Orientation of ²⁰⁵Tl⁷⁹Br in 2 kV/cm and 40 GW/cm²

Treat ²⁰⁵Tl⁷⁹Br as a rigid linear rotor with B = 1.254 GHz. A static field of 2 kV/cm acts on its dipole of 4.81 D, and a nonresonant laser of 40 GW/cm², polarized along that field, acts on its polarizability anisotropy of 6.9 Å³ (B3LYP/def2-TZVPPD). The coupling is 0.5034 GHz per D·kV/cm and 0.3163 GHz per Å³·GW/cm². In units of B, rounded, with constants dropped and nuclear spin ignored,

H = J² − 3.86 cos θ − 69.6 cos²θ,

where θ is the angle between axis and field. The angular momentum J has projection M = 0 on the field. Bound the lowest energy E in this sector, and its ⟨cos θ⟩. All claims are about this model, not about experiment.

Bounds, including derived ones and the tabulated min U and max U, are rounded outwards (lower ones down, upper ones up). Slacks come from the printed numbers.

Put c = cos θ and write the state's θ dependence as f(c). Then H takes f to −(1 − c²)f″ + 2cf′ + (−3.86c − 69.6c²)f. Dropping the derivatives gives E ≥ −73.46, from c = 1. The field-free state f = 1 has ⟨c⟩ = 0 and ⟨c²⟩ = 1/3, so E ≤ −23.20.

For f = exp(∫W dc) the local energy is

U = −3.86c − 69.6c² + 2cW − (1 − c²)(W′ + W²),

and Barta's inequalities put E between its least and greatest values on [−1, 1]. The least is concave in W, so finding a good polynomial W is a convex problem.

W = 2 gives U = −4 + 0.14c − 65.6c², with minima −69.7 at c = −1 and −69.5 at c = 1.

W = 2.1 + 5.9c gives U = −10.31 − 24.44c − 82.3c² + 24.78c³ + 34.81c⁴, with minima −58.140 at c = −1 and −58.251 at c = 0.93.

W = 4.907 + 5.998c − 2.977c² gives U ≈ −30.07665 − 46.95637c − 34.28708c² + 82.66846c³ − 2.1028c⁴ − 35.71209c⁵ + 8.86253c⁶, with minima −57.6040 at c = −1, −57.6056 at c = 0.88 and −57.6040 at c = 1.

In the table, Ritz's upper bound uses a polynomial f of one degree more than W. Degree 25 gives E ≤ −57.56328005, which is 34.4 below the field-free state's energy. Slack is the distance from min U up to that bound, relative to 34.4. The moments are those of the dual optimum, an uncertified distribution on the lowest points of U.

degree of W | min U | slack | max U | Ritz | ⟨c⟩ | ⟨c²⟩ | time
0 | −70 | 36% | −3 | −40 | 0.000 | 1.000 | 30 ms
1 | −58.26 | 2.0% | −8 | −48.8 | 0.880 | 0.884 | 50 ms
2 | −57.606 | 0.12% | −21 | −53.5 | 0.933 | 0.882 | 70 ms
3 | −57.5660 | 0.0079% | −31 | −55.9 | 0.937 | 0.882 | 100 ms
5 | −57.563307 | 7.8×10⁻⁵% | −44 | −57.41 | 0.937 | 0.882 | 200 ms
7 | −57.56328068 | 1.8×10⁻⁶% | −50.0 | −57.5573 | 0.937 | 0.882 | 400 ms

The state of degree 25 has ⟨c⟩ = 0.937 and ⟨c²⟩ = 0.882. Altogether −57.56328068 ≤ E ≤ −57.56328005, or about −72.18 GHz for ²⁰⁵Tl⁷⁹Br. Barta's lower bound is closer than Ritz's upper one in every row. The constant W = 3.86/2 would make U flat, and the bound exact, if the cos²θ coupling were W² ≈ 3.72 in place of 69.6.

E is concave in the coupling x = 3.86 of cos θ, with slope −⟨cos θ⟩. Lower bounds on either side (each from its own W), with the Ritz bound at x (rounded up), therefore enclose the slope. W of degree 0 gives E ≥ −80 at x = −26.14 and E ≥ −86 at 33.86, so (−80 + 57)/30 ≤ ⟨cos θ⟩ ≤ (−57 + 86)/30, or −0.8 ≤ ⟨cos θ⟩ ≤ 1.0 (one side is trivial). W of degree 1 gives E ≥ −55.7 at x = 0.86 and E ≥ −60.9 at 6.86, so (−55.7 + 57.5)/3 ≤ ⟨cos θ⟩ ≤ (−57.5 + 60.9)/3, or 0.60 ≤ ⟨cos θ⟩ ≤ 1.14 (one side is trivial). W of degree 7 gives E ≥ −57.4695954 at x = 3.76 and E ≥ −57.6569688 at 3.96, so (−57.4695954 + 57.56328)/0.1 ≤ ⟨cos θ⟩ ≤ (−57.56328 + 57.6569688)/0.1, or 0.936846 ≤ ⟨cos θ⟩ ≤ 0.936888. The mean dipole of ²⁰⁵Tl⁷⁹Br along the field is between 4.50622 and 4.50644 D.

Gaps and ratios use the printed bounds unless stated. Intermediate decimals and uncertified values are each rounded from full precision. The final lower bound is the table's at degree 7.